The best order of 6 unequal ions in a linear harmonic trap

6 classical particles move on the x axis: 2 of kind A (charge q = 2, trap energy x² − 0.2x), 2 of kind B (charge q = 3, trap energy 1.5x² + 0.3x) and 2 of kind C (charge q = 4, trap energy 2x²). A pair at distance r adds qq′/r. Find the order in the ground state, and enclose its energy E₀.

Bounds, including the cost of other orders, are rounded outwards (lower ones down, upper ones up), and the closest rival's energy down and its slack up. Percentages come from the printed bounds.

In a fixed order each pair energy is convex in x′ − x, so it lies above its tangent at trial positions, a constant force qq′/r². The particles then decouple. With G the net force on one from the others and the linear term, minimizing kx²/2 − Gx, where k = q, gives E ≥ E_trial − Σ (kx − G)²/(2k) for that whole order. Take BBCCAA at −2.91, −1.61, −0.35, 0.99, 2.17, 3.22. For each later particle, a row gives the distance, the pair energy and the force on that particle.
B₁ | 1.3, 6.923, 5.325 | 2.56, 4.688, 1.831 | 3.9, 3.077, 0.789 | 5.08, 1.181, 0.233 | 6.13, 0.979, 0.16
B₂ | 1.26, 9.524, 7.559 | 2.6, 4.615, 1.775 | 3.78, 1.587, 0.42 | 4.83, 1.242, 0.257
C₃ | 1.34, 11.94, 8.911 | 2.52, 3.175, 1.26 | 3.57, 2.241, 0.628
C₄ | 1.18, 6.78, 5.745 | 2.23, 3.587, 1.609
A₅ | 1.05, 3.81, 3.628
particle | G | kx | slack
B₁ | −8.638 | −8.73 | 0.0014
B₂ | −4.986 | −4.83 | 0.0041
C₃ | −1.409 | −1.4 | 1.0×10⁻⁵
C₄ | 4.121 | 3.96 | 0.0032
A₅ | 4.23 | 4.34 | 0.0030
A₆ | 6.482 | 6.44 | 0.00044
The rows' pair energies sum to 16.848 + 16.968 + 17.356 + 10.367 + 3.81, and the trap adds 31.439. The minimum for BBCCAA is therefore in [96.775, 96.788].

trial for BBCCAA | lower | upper | gap/E₀
equal spacing 1.2 from −2.7, matched to the equilibrium | 94.1 | 97.3 | 3.3%
equilibrium rounded to 0.1 | 96.31 | 96.84 | 0.55%
equilibrium rounded to 0.01 | 96.775 | 96.788 | 0.013%
equilibrium rounded to 0.001 | 96.786219 | 96.786252 | 3.4×10⁻⁵%

The closest rival, BCBCAA, taken at −2.87, −1.44, −0.22, 1.01, 2.18, 3.23, has the unbalanced forces −0.0335, −0.077, 0.2264, −0.1129, −0.0566, 0.0235, so it can't go below its energy less its slack, 97.379 − 0.013 = 97.366. Certifying all 90 orders at their equilibria, in interval arithmetic, took 0.1 s. The table has the lowest 14 and the highest two.
rank | order | spacings | E, at least
1 | BBCCAA | 1.29, 1.26, 1.34, 1.17, 1.06 | 96.786246
2 | BCBCAA | 1.43, 1.23, 1.22, 1.17, 1.05 | 97.378
3 | BBCACA | 1.29, 1.25, 1.07, 1.10, 1.35 | 97.483
4 | BCCBAA | 1.44, 1.36, 1.21, 1.05, 1.05 | 97.735
5 | BBACCA | 1.27, 0.99, 1.06, 1.38, 1.36 | 97.79
6 | BCBACA | 1.43, 1.21, 0.96, 1.09, 1.35 | 98.11
7 | BABCCA | 1.13, 0.99, 1.21, 1.38, 1.37 | 98.12
8 | ABBCCA | 1.17, 1.15, 1.22, 1.39, 1.37 | 98.22
9 | CBBCAA | 1.33, 1.11, 1.22, 1.17, 1.05 | 98.36
10 | BCCABA | 1.44, 1.35, 1.07, 0.99, 1.21 | 98.41
11 | BACBCA | 1.14, 1.11, 1.20, 1.26, 1.36 | 98.50
12 | BCABCA | 1.42, 1.08, 0.94, 1.24, 1.36 | 98.59
13 | ABCBCA | 1.18, 1.28, 1.20, 1.26, 1.36 | 98.63
14 | BACCBA | 1.14, 1.12, 1.33, 1.27, 1.23 | 98.69
89 | CAABBC | 1.16, 0.82, 0.91, 1.08, 1.34 | 102.24
90 | CAACBB | 1.17, 0.83, 1.03, 1.21, 1.26 | 102.34
The first equilibrium's energy is at most 96.786247. So 96.786246 ≤ E₀ ≤ 96.786247, and the ground state is BBCCAA. Any other order costs at least 0.59 more, about 0.61% of E₀.